An off-centre donor in a parabolic wire

The confinement has ω_x = 0.5 and ω_y = 0.5. In effective atomic units and without spin, H = ½p² + 0.125(x − 1)² + 0.125y² − 1/r. Enclose E, the second level with even parity under y → −y and even parity under z → −z, in the 3D continuum.

Bounds, including intermediate ones, are rounded outwards (lower ones down, upper ones up), and each ε up to which W ≥ 0 is proved is rounded down. Gaps and percentages come from the printed numbers.

Expanded, H = H₀ − 1/r with H₀ = ½p² + 0.125ρ² − 0.25x + 0.125, where ρ² = x² + y². Its normal modes have Ω = 0.5 along x; Ω = 0.5 along y, and motion along z is free. So its spectrum in the sector starts at E₀ = 0.5.

Dropping the harmonic terms leaves the Coulomb level n = 2, so E ≥ −1/8. Giving 0.285p² to the attraction puts its level n = 2 at −0.125/0.57. Then H₀ − 0.285p² starts at 0.5·√0.43 ≥ 0.3278. Together, E ≥ 0.1085.

To prove E ≥ ε, show that H − ε has at most one negative eigenvalue. For a share t of the kinetic energy, write H − ε = [t(p² + λ²)/2 − 1/r] + W. The bracket is diagonal in the Sturmians, which are Coulomb functions with the common exponent λ and ⟨1/r⟩ = 1. Its entries are tλn − 1, with n = radial nodes + ℓ + 1, so only the first few are negative. If W ≥ 0, then W ≥ WP(PWP)⁻¹PW for any projector P (Aronszajn), and with P on a few Sturmians that leaves a finite matrix.

Now P takes all Sturmians with n ≤ N. The upper bound is Rayleigh–Ritz's in the same shells, with its own λ, and both are checked in interval arithmetic.
N | functions | λ | t | lower | upper | gap/binding | seconds, given λ
2 | 3 | 1.3 | 0.29 | 0.16 | 0.65 | 3.0 | 0.02
3 | 7 | 1.3 | 0.23 | 0.244 | 0.52 | 1.7 | 0.01
5 | 22 | 1.5 | 0.14 | 0.306 | 0.407 | 0.63 | 0.02
7 | 50 | 1.5 | 0.127 | 0.324 | 0.365 | 0.25 | 0.05
10 | 125 | 1.5 | 0.121 | 0.3326 | 0.3441 | 0.071 | 0.1
14 | 308 | 2 | 0.072 | 0.3364 | 0.3395 | 0.019 | 0.4
17 | 525 | 2 | 0.072 | 0.3376 | 0.3388 | 0.0074 | 1
The binding energy obeys 0.1612 ≤ E₀ − E ≤ 0.1624, and relative gaps use its lower end. The earlier lower bounds fall short of the best upper one by 288% (free atom) and 143% (shared kinetic energy).

Keeping only the lowest angular momenta, at N = 14 and the same λ, with t searched afresh:
max ℓ | its weight in ψ at N = 17 (uncertified) | lower | upper
0 | 0.2844 | −0.03 | 0.90
1 | 0.0823 | 0.11 | 0.55
2 | 0.3431 | 0.20 | 0.48
3 | 0.0873 | 0.265 | 0.420
4 | 0.1070 | 0.308 | 0.395

At N = 14 and λ = 2, a small t leaves more Sturmians with tλn < 1, and a large t makes W ≥ 0 fail sooner:
t | 1/(tλ) | W ≥ 0 is proved up to ε = | lower
0.007 | 71.4 | 0.4842 | none found
0.02 | 25.0 | 0.4549 | none found
0.04 | 12.5 | 0.4098 | 0.280
0.072 | 6.94 | 0.3376 | 0.3364
0.14 | 3.57 | 0.1836 | 0.183

The best Ritz function's moments (uncertified) are ⟨1/r⟩ ≈ 0.330, ⟨x²⟩ ≈ 2.06, ⟨y²⟩ ≈ 0.952, ⟨z²⟩ ≈ 20.8 and ⟨x⟩ ≈ 0.997.

Other levels, bounded the same way:
sector | level | lower | upper | level − E ≥ | ≤
even in y, odd in z | 1 | 0.26240 | 0.26260 | −0.07640 | −0.07500
odd in y, even in z | 1 | 0.58131 | 0.58133 | 0.24251 | 0.24373
odd in y, odd in z | 1 | 0.8042 | 0.8059 | 0.4654 | 0.4683
even in y, even in z | 1 | −0.24520 | −0.24516 | −0.58400 | −0.58276

Varying the offset, which leaves E₀ the same:
offset | binding at least | at most
0.1 | 0.1591 | 0.1624
0.6 | 0.1600 | 0.1633
1 | 0.1612 | 0.1624
1.3 | 0.1595 | 0.1625